Three-index conditions on a few orbitals: triplet CH₃B, (6e, 7o)

The model geometry, chosen for the triplet, is Cs, with these bond lengths in Å: B–C 1.55; C–H1, C–H2 1.10; C–H3 1.11. Angles: H1–C–H2 110°, H1–C–H3 107°, H3–C–B 103°. H is the Coulomb Hamiltonian of 6 electrons in the 7 natural orbitals of a ³A″ CASSCF/cc-pVDZ solution, with 4 inner orbitals (3 a′, 1 a″) kept full. This finite model is defined by its integrals in double precision, and its lower bounds say nothing about the continuum.

Orbitals (Cs labels; main atomic weights; outer means beyond the valence shells):
1 (a′): σ(B–C); C 2p 40%, B 2s 25%, C 2s 14%
2 (a′): σ(C–H3); C 2p 54%, H3 1s 35%
3 (a′): on B; B 2s 48%, B 2p 48%
4 (a″): B 2p
5 (a′): σ*(C–H3); H3 1s 55%, C 2p 32%
6 (a′): σ*(B–C); B 2p 35%, C 2p 29%, B 2s 19%
7 (a′): partly outer

The determinant Φ with occupations |2211000⟩ and unpaired spins up lies at −64.1629 hartree. E is H's lowest triplet eigenvalue, in millihartree (mEh) from there, and −E will be called the correlation energy. On which orbitals must T1 and T2′ be imposed to mend the DQG lower bound?

Energy bounds are rounded outwards (lower ones down, upper ones up). The gaps and percentages that follow come from the printed numbers.

⟨H⟩ is linear in the one- and two-electron density matrices (the moments), so its minimum under conditions that every state obeys is a lower bound, here certified in interval arithmetic. The minimizing moments are called the optimum. With annihilators a, occupations n = a†a and their total N, ⟨B†B⟩ ≥ 0 for any linear combination B of monomials aa (D), a†a† (Q) or a†a (G). For aaa (T1) or a†aa (T2), the three-electron terms cancel in ⟨B†B + BB†⟩ ≥ 0. T2′ is ⟨B†B + CC†⟩ ≥ 0, where C is of type a†aa and B adds single annihilators to it. With S_z = S = 1, the sum rules are ⟨X(N↑ − 4)⟩ = ⟨X(N↓ − 2)⟩ = ⟨XS₊⟩ = 0 for X = 1 or a†a.

Full CI (294 ³A″ functions) gives a state Ψ with the leading weights |2211000⟩ 0.976, |2011200⟩ 0.0067, |0211020⟩ 0.0024, |2011002⟩ 0.0020, |1111200⟩ 0.0014, |1111011⟩ 0.0014 and occupations 1.982, 1.973, 1.000, 1.000, 0.020, 0.015, 0.009. Ψ proves E ≤ −40.7217 and is numerically exact, so a lower bound's gap to that is its own slack. DQG gives E ≥ −45.07 in 0.9 s, a gap of 4.3483 mEh, or 11% of the correlation energy.

Restricted to k orbitals, T1 and T2′ are matrices with one row for each operator, or C(2k,3) + 2k C(2k,2) + 2k rows. The DQG optimum, with (uncertified) occupations 1.978, 1.971, 1.000, 0.999, 0.022, 0.017, 0.013, violates them by over 10⁻⁵ on 7 of the 21 pairs, 30 of the 35 triples and 35 of the 35 quadruples of orbitals. An eigenvalue is the least value of a condition's mean square over B with coefficients of norm 1. Each line below adds the conditions on one of the most violated sets to DQG, or on all sets of a size at once, as separate matrices.
orbitals | rows | lowest eigenvalue | E ≥ | DQG gap closed
{1,5} | 32 | −0.00085 | −45.06 | 0.2%
{5,7} | 32 | −0.00075 | −45.06 | 0.2%
{5,6,7} | 116 | −0.0021 | −44.82 | 5.7%
{1,5,7} | 116 | −0.0017 | −44.98 | 2.1%
{1,2,5} | 116 | −0.0015 | −45.01 | 1.4%
{1,2,5,7} | 288 | −0.0038 | −43.52 | 36%
{2,5,6,7} | 288 | −0.0027 | −44.36 | 16%
{1,2,6,7} | 288 | −0.0026 | −44.59 | 11%
{1,2,5,6} | 288 | −0.0026 | −44.57 | 11%
all pairs | 672 | – | −45.00 | 1.6%
all triples | 4060 | – | −44.64 | 9.9%

Now grow the best of those quadruples, 1 [σ(B–C)], 2 [σ(C–H3)], 5 [σ*(C–H3)] and 7 [partly outer], by adding each time the orbital that exposes the lowest eigenvalue. The DQG optimum violates T1 on the set. Take B₁ = a₇↑a₅↓a₁↑ and B₂ = a₇↑a₅↓a₂↑ (braces are anticommutators).
rounded mean of | Ψ | DQG
{B₁†, B₁} = n₁↑n₅↓n₇↑ + (1−n₁↑)(1−n₅↓)(1−n₇↑) = 1 − n₁↑ − n₅↓ − n₇↑ + n₁↑n₅↓ + n₁↑n₇↑ + n₅↓n₇↑ | 0.0047 | 0.0042
{B₂†, B₂} = n₂↑n₅↓n₇↑ + (1−n₂↑)(1−n₅↓)(1−n₇↑) | 0.0023 | 0.0004
{B₁†, B₂} = [n₅↓n₇↑ − (1−n₅↓)(1−n₇↑)]a†₁↑a₂↑ = −(1 − n₅↓ − n₇↑)a†₁↑a₂↑ | 0.0021 | 0.0024
In the last column the cross term's size exceeds the Cauchy–Schwarz limit √(0.0042×0.0004) = 0.0013. For B = B₁ − 2B₂, ⟨B†B + BB†⟩ = 0.0042 + 4×0.0004 − 4×0.0024 = −0.0038, against 0.0055 in Ψ.
The DQG optimum violates T2′ on the set. For B = a†₅↓a₅↑a₁↓, {B†, B} = n₁↓n₅↑(1−n₅↓) + (1−n₁↓)(1−n₅↑)n₅↓ = n₅↓ + n₁↓n₅↑ − n₁↓n₅↓ − n₅↑n₅↓ has the mean 0.0010 in Ψ, but −0.0006 in that optimum. With 288 rows on {1,2,5,7} (1.1 s), E ≥ −43.52: 36% of the DQG gap is closed.

Adding orbital 3, 4 or 6 would expose an eigenvalue of −0.0014, −0.00067 or −0.0027, so 6 [σ*(B–C)] is next. The previous optimum violates T1 on the enlarged set. Take B₁ = a₇↓a₁↓a₁↑ and B₂ = a₆↑a₂↓a₁↓.
rounded mean of | Ψ | optimum
{B₁†, B₁} = n₁↑n₁↓n₇↓ + (1−n₁↑)(1−n₁↓)(1−n₇↓) = 1 − n₁↑ − n₁↓ − n₇↓ + n₁↑n₁↓ + n₁↑n₇↓ + n₁↓n₇↓ | 0.00637 | 0.00667
{B₂†, B₂} = n₁↓n₂↓n₆↑ + (1−n₁↓)(1−n₂↓)(1−n₆↑) | 0.00139 | 0.00044
{B₁†, B₂} = −[n₁↓ + (1−n₁↓)]a†₁↑a†₇↓a₆↑a₂↓ = −a†₁↑a†₇↓a₆↑a₂↓ | −0.00197 | −0.00228
In the last column the cross term's size exceeds the Cauchy–Schwarz limit √(0.00667×0.00044) = 0.00171. For B = B₁ + 3B₂, ⟨B†B + BB†⟩ = 0.00667 + 9×0.00044 − 6×0.00228 = −0.00305, against 0.00706 in Ψ.
The previous optimum violates T2′ on the enlarged set. Take B₁ = a†₂↓a₇↑a₁↑, B₂ = a†₇↓a₇↑a₆↑, B₃ = a†₇↓a₇↑a₅↑ and B₄ = a†₅↓a₇↑a₅↑.
rounded mean of | Ψ | optimum
{B₁†, B₁} = n₁↑(1−n₂↓)n₇↑ + (1−n₁↑)n₂↓(1−n₇↑) = n₂↓ − n₁↑n₂↓ + n₁↑n₇↑ − n₂↓n₇↑ | 0.00644 | 0.00563
{B₂†, B₂} = n₆↑n₇↑(1−n₇↓) + (1−n₆↑)(1−n₇↑)n₇↓ | 0.00140 | 0.00163
{B₃†, B₃} = n₅↑n₇↑(1−n₇↓) + (1−n₅↑)(1−n₇↑)n₇↓ | 0.00116 | 0.00128
{B₄†, B₄} = n₅↑(1−n₅↓)n₇↑ + (1−n₅↑)n₅↓(1−n₇↑) | 0.00078 | 0.00104
{B₁†, B₂} = [n₇↑ + (1−n₇↑)]a†₁↑a†₇↓a₆↑a₂↓ = a†₁↑a†₇↓a₆↑a₂↓ | 0.00197 | 0.00228
{B₁†, B₃} = [n₇↑ + (1−n₇↑)]a†₁↑a†₇↓a₅↑a₂↓ = a†₁↑a†₇↓a₅↑a₂↓ | 0.00038 | 0.00029
{B₁†, B₄} = [n₇↑ + (1−n₇↑)]a†₁↑a†₅↓a₅↑a₂↓ = a†₁↑a†₅↓a₅↑a₂↓ | 0.00033 | 0.00027
{B₂†, B₃} = [n₇↑(1−n₇↓) − (1−n₇↑)n₇↓]a†₆↑a₅↑ = (n₇↑ − n₇↓)a†₆↑a₅↑ | −0.00017 | 0.00051
{B₂†, B₄} = [n₇↑ + (1−n₇↑)]a†₅↓a†₆↑a₇↓a₅↑ = a†₅↓a†₆↑a₇↓a₅↑ | −0.00016 | −0.00038
{B₃†, B₄} = −[n₅↑n₇↑ − (1−n₅↑)(1−n₇↑)]a†₅↓a₇↓ = (1 − n₅↑ − n₇↑)a†₅↓a₇↓ | 0.00080 | 0.00089
For B = B₁ − 2B₂ + 2B₃ − 2B₄, the last column gives ⟨B†B + BB†⟩ = 0.00563 + 4×0.00163 + 4×0.00128 + 4×0.00104 − 4×0.00228 + 4×0.00029 − 4×0.00027 − 8×0.00051 − 8×0.00038 − 8×0.00089 = −0.00185, against 0.00580 in Ψ. With 580 rows on {1,2,5,6,7} (2.8 s), E ≥ −41.962: 71% of the DQG gap is closed.

Adding orbital 3 or 4 would expose an eigenvalue of −0.0014 or −0.00065, so 3 [on B] is next. The previous optimum violates T1 on the enlarged set. Take B₁ = a₆↑a₅↑a₁↑, B₂ = a₇↑a₅↑a₂↑ and B₃ = a₆↑a₅↑a₃↑.
rounded mean of | Ψ | optimum
{B₁†, B₁} = n₁↑n₅↑n₆↑ + (1−n₁↑)(1−n₅↑)(1−n₆↑) = 1 − n₁↑ − n₅↑ − n₆↑ + n₁↑n₅↑ + n₁↑n₆↑ + n₅↑n₆↑ | 0.00138 | 0.00153
{B₂†, B₂} = n₂↑n₅↑n₇↑ + (1−n₂↑)(1−n₅↑)(1−n₇↑) | 0.00150 | 0.00137
{B₃†, B₃} = n₃↑n₅↑n₆↑ + (1−n₃↑)(1−n₅↑)(1−n₆↑) | 0.00031 | 0.00050
{B₁†, B₂} = [n₅↑ + (1−n₅↑)]a†₁↑a†₆↑a₇↑a₂↑ = a†₁↑a†₆↑a₇↑a₂↑ | −0.00066 | −0.00071
{B₁†, B₃} = [n₅↑n₆↑ − (1−n₅↑)(1−n₆↑)]a†₁↑a₃↑ = −(1 − n₅↑ − n₆↑)a†₁↑a₃↑ | 0.00029 | 0.00065
{B₂†, B₃} = [n₅↑ + (1−n₅↑)]a†₂↑a†₇↑a₆↑a₃↑ = a†₂↑a†₇↑a₆↑a₃↑ | 0.00024 | 0.00038
For B = B₁ + B₂ − 2B₃, the last column gives ⟨B†B + BB†⟩ = 0.00153 + 0.00137 + 4×0.00050 − 2×0.00071 − 4×0.00065 − 4×0.00038 = −0.00064, against 0.00068 in Ψ. With 1,024 rows on {1,2,3,5,6,7} (7.6 s), E ≥ −40.8508: 97% of the DQG gap is closed.

Orbital 4 [B 2p] comes last. The previous optimum violates T1 on the enlarged set. For B = a₄↓a₄↑a₃↑, {B†, B} = n₃↑n₄↑n₄↓ + (1−n₃↑)(1−n₄↑)(1−n₄↓) = 1 − n₃↑ − n₄↑ − n₄↓ + n₃↑n₄↑ + n₃↑n₄↓ + n₄↑n₄↓ has the rounded mean 0.00000 in Ψ, but −0.00012 in that optimum.
The previous optimum violates T2′ on the enlarged set. For B = a†₂↑a₄↓a₄↑, {B†, B} = (1−n₂↑)n₄↑n₄↓ + n₂↑(1−n₄↑)(1−n₄↓) = n₂↑ − n₂↑n₄↑ − n₂↑n₄↓ + n₄↑n₄↓ has the rounded mean 0.00000 in Ψ, but −0.00016 in that optimum. With 1,652 rows on {1,2,3,4,5,6,7} (12 s), E ≥ −40.7620: 99.1% of the DQG gap is closed, and 0.0403 mEh (0.099% of the correlation energy) is left.

So 5 of the 7 orbitals, with 35% of the rows, bring 72% of what all 7 gain.